Exact dimer ground states of a spin-(½, ½, 1, 1) chain with two dimers per cell

Each cell n ∈ ℤ has spins aₙ, bₙ, cₙ and dₙ of lengths ½, ½, 1 and 1 (ħ = 1), in that order. With Tₙ = aₙ + bₙ and Uₙ = cₙ + dₙ,

H = D + λV, D = Σₙ [0.5 Tₙ² + 0.5 Uₙ²], V = Σₙ [dₙ·Tₙ₊₁ + dₙ·Tₙ].

Singlets on these dimers have energy 0. Bracket the range −λ₋ ≤ λ ≤ λ₊ in which no state is lower.

Bounds are rounded outwards (lower ones down, upper ones up), but values after ≈ are rounded to the nearest. Percentages come from the printed bounds.

If C is a spin, or a sum of spins, outside a dimer of total spin T, and has length at most ℓ, then −r T²/2 ≤ C·T ≤ ℓ T²/2, with r = 1 for ℓ = ½ and ℓ + 1 otherwise, the triplet being the worst case. H ≥ 0 as long as each dimer's term in D pays for its terms in λV.

For λ > 0, the terms of V, grouped by dimer, obey (dₙ₋₁ + dₙ)·Tₙ ≥ −3 Tₙ²/2, so λ₊ ≥ 1/3. H is also the sum of the translates of

0.25 T₁² + 0.25 T₂² + 0.5 U₁² + λ[d₁·T₂ + d₁·T₁],

which on a₁…b₂ first turns negative at |λ| = 1.3333 for total spin 0, 0.6449 for 1, 0.6093 for 2 and 3.2361 for 3 (and no sooner for any other), so λ₊ ≥ 0.609.

Any state with ⟨λV⟩ < 0 wins once |λ| > ⟨D⟩/|⟨V⟩|. Trial states that gained little or nothing are left out. As a product state that repeats every two cells, couple a₁ with b₁ to a singlet, so that ⟨a₁·b₁⟩ = −3/4; couple c₁ + a₂ (spin 3/2) with d₁ to total spin ½, pointing up, so that ⟨c₁·d₁⟩ = −5/3, ⟨d₁·a₂⟩ = −5/6, ⟨cᶻ₁⟩ = 5/9, ⟨aᶻ₂⟩ = 5/18 and ⟨dᶻ₁⟩ = −1/3; couple b₂ + c₂ (spin 3/2) with d₂ to total spin ½, pointing up, so that ⟨b₂·d₂⟩ = −5/6, ⟨c₂·d₂⟩ = −5/3, ⟨bᶻ₂⟩ = 5/18, ⟨cᶻ₂⟩ = 5/9 and ⟨dᶻ₂⟩ = −1/3. Per cell this has ⟨D⟩ = 121/162 and ⟨V⟩ = −25/27, so λ₊ ≤ 121/150 ≈ 0.8067. The best state of a finite run, with singlets elsewhere, gives λ₊ ≤ 0.6717 on c₁…d₂ (total spin 1). Matrix-product states of bond dimension χ give λ₊ ≤ 1.5135/2.3790 ≤ 0.6362 (χ = 4) and 1.4435/2.2889 ≤ 0.6307 (χ = 8). Sharing each term among its copies in a cluster, equally or optimally, gives these lower bounds on λ₊:

best cluster tried of each length | equal shares | optimized | short of 0.6307 by | time
d₁…d₂ | 0.415 | 0.415 | 34% | 0.02 s
a₁…b₂ | 0.609 | 0.609 | 3.4% | 0.03 s
a₁…c₂ | 0.609 | 0.609 | 3.4% | 0.04 s
a₁…d₂ | 0.432 | 0.610 | 3.3% | 0.2 s
a₁…a₃ | 0.432 | 0.610 | 3.3% | 0.6 s
a₁…b₃ | 0.525 | 0.6209 | 1.6% | 2 s

So 0.6209 ≤ λ₊ ≤ 0.6307. The lower bound comes from the row a₁…b₃, and the upper from the state with χ = 8, by separate certificates that are not printed.

For λ < 0, the terms of −V, grouped by dimer, obey −(dₙ₋₁ + dₙ)·Tₙ ≥ −2 Tₙ²/2, so λ₋ ≥ 1/2. H is also the sum of the translates of

0.25 T₁² + 0.25 T₂² + 0.5 U₁² + λ[d₁·T₂ + d₁·T₁],

which on a₁…b₂ first turns negative at |λ| = 0.8343 for total spin 1, 0.7386 for 2, 1.2361 for 3 and 2.0000 for 4 (and no sooner for any other), so λ₋ ≥ 0.738.

As a product state that repeats every cell, point a₁, b₁, d₁ up and c₁ down. Per cell this has ⟨D⟩ = 2 and ⟨V⟩ = 2, so λ₋ ≤ 1. Finite runs give λ₋ ≤ 0.8539 on c₁…d₂ (total spin 1). Matrix-product states give λ₋ ≤ 1.3968/1.8328 ≤ 0.7622 (χ = 4) and 1.3401/1.7731 ≤ 0.7558 (χ = 8). Clusters give these lower bounds on λ₋:

best cluster tried of each length | equal shares | optimized | short of 0.7558 by | time
d₁…d₂ | 0.667 | 0.667 | 12% | 0.02 s
a₁…b₂ | 0.738 | 0.738 | 2.4% | 0.03 s
a₁…c₂ | 0.738 | 0.738 | 2.4% | 0.04 s
a₁…d₂ | 0.559 | 0.741 | 2.0% | 0.2 s
d₁…d₃ | 0.667 | 0.741 | 2.0% | 1 s
a₁…b₃ | 0.647 | 0.7484 | 0.98% | 3 s

So 0.7484 ≤ λ₋ ≤ 0.7558. The lower bound comes from the row a₁…b₃, and the upper from the state with χ = 8, by separate certificates that are not printed.